One electron on the bare nuclei of C₅H₆N₂O (SMILES COc1ncccn1)

The 14 nuclei of C₅H₆N₂O are fixed by this idealized Z-matrix, in bohr and degrees:
C1
O2 C1 2.7
C3 O2 2.6 C1 113
N4 C3 2.55 O2 120 C1 0
C5 N4 2.55 C3 116 O2 180
C6 C5 2.6 N4 124 C3 0
C7 C6 2.6 C5 115 N4 0
N8 C7 2.55 C6 124 C5 0
H9 C1 2.05 O2 111 C3 −60
H10 C1 2.05 O2 108 C3 180
H11 C1 2.05 O2 111 C3 60
H12 C5 2.05 N4 115 C3 180
H13 C6 2.05 C5 122 N4 180
H14 C7 2.05 C6 121 C5 180
One nonrelativistic electron in ℝ³ has H = −½Δ − Σ Zᵢ/rᵢ in atomic units. We enclose the deepest levels of this ion, C₅H₆N₂O⁵⁷⁺.

Bounds are rounded outwards (lower ones down, upper ones up). Percentages come from the printed numbers.

Near a nucleus Z, the other 13 attract by Φ + U₁ + U₂ + …, where the multipole Uₗ has the angular mean square (Mₗrˡ)²/(2l+1), so M₁ is the field. Its 1s level should be near e = −Z²/2 − Φ. Distances are shown rounded, but all sums use them unrounded.
O2: Φ = 6/2.7 + 6/2.6 + 7/4.46 + 6/6.73 + 6/7.72 + 6/6.66 + 7/4.34 + 2×1/3.93 + 1/3.86 + 1/8.34 + 1/9.77 + 1/8.23 ≈ 11.393, so e ≈ −43.393. The fields, 0.89 from C3, 0.82 from C1, 0.37 from N8, 0.35 from N4 and 9 more, combine to M₁ = 1.74; M₂ = 0.541 and M₃ = 0.220.

Cutting space into disjoint balls and their exterior, with Neumann conditions, lowers every level. For a nucleus alone in a ball of radius d, the slopes of hydrogen's regular s and p solutions at Zd give floors, in units of Z²: O (d = 0.7) has its first two levels above −0.503×64 and −0.181×64; N (d = 0.7) has no level under −0.508×49; C (d = 0.7) has no level under −0.522×36; H (d = 0.6) has no level under −2.557. In N4's ball the others attract by at most Σ Z/(distance − 0.7) ≈ 6/4.24 + 8/3.76 + 2×6/1.85 + 6/3.85 + 6/4.43 + 7/3.82 + 2×1/4.13 + 1/6.27 + 1/3.19 + 1/5.70 + 1/6.48, which rounds up to 16.1. The exterior's potential is harmonic, so it is lowest on some ball's surface. For each ball, here are that attraction, the floors under its first two levels, and the floor under the potential on its surface.
ball | others | first | second | surface
C1 | 13.4 | −32.2 | – | −22.0
O2 | 14.2 | −46.4 | −25.8 | −25.7
C3 | 19.3 | −38.1 | – | −27.9
N4 | 16.1 | −41.0 | – | −26.1
C5 | 15.7 | −34.5 | – | −24.3
C6 | 14.9 | −33.7 | – | −23.5
C7 | 15.5 | −34.3 | – | −24.1
N8 | 15.6 | −40.5 | – | −25.6
H9 (the worst H) | 14.0 | −16.6 | – | −15.7
So at most one level lies under ρ = −41, set by N4's first level, and the ground energy is at least −46.4, against −1682 for the united atom. The balls tried give no ρ a full hartree above the 1s levels of C and N, so those aren't enclosed.

With that count, Temple's lower bound lies about σ²/(−41 − e) under the energy of a trial function with variance σ². A plain 1s has σ² ≈ M₁²/Z² + 9M₂²/2Z⁴ + 45M₃²/Z⁶. The factor 1 + Σ Uₗ(1/(lZ²) + r/((l+1)Z)), over l ≤ L, cancels those multipoles and gains about 9M₁²/4Z⁴ + 15M₂²/2Z⁶ + 525M₃²/8Z⁸.
O2: σ² ≈ 1.74²/64 + 0.541²/910 + 0.220²/5825 ≈ 0.048, and with every remainder bounded it is at most 0.048, costing 0.048/2.39 = 0.020. Polarizing gains 0.0017 + 8.4×10⁻⁶ + 1.9×10⁻⁷, and leaves σ² ≤ 0.00039, 3.3×10⁻⁵, 2.2×10⁻⁵ for L = 1, 2, 3.

Temple's and Ritz's bounds take 0.1 s of interval arithmetic. The table has the level's enclosure without polarization, its widths before rounding as L grows, and the best enclosure.
level | near | L=0 | widths at L=1, 2, 3 | best | width/Φ
1 | O2 | [−43.413, −43.392] | 0.0002, 1×10⁻⁵, 8×10⁻⁶ | [−43.394493, −43.394484] | 8×10⁻⁵%

To more digits O2's e is in [−43.3928031, −43.3928030], so level 1 lies between 0.00168 and 0.00169 below it. The balls' −46.4 was 6.9% too low.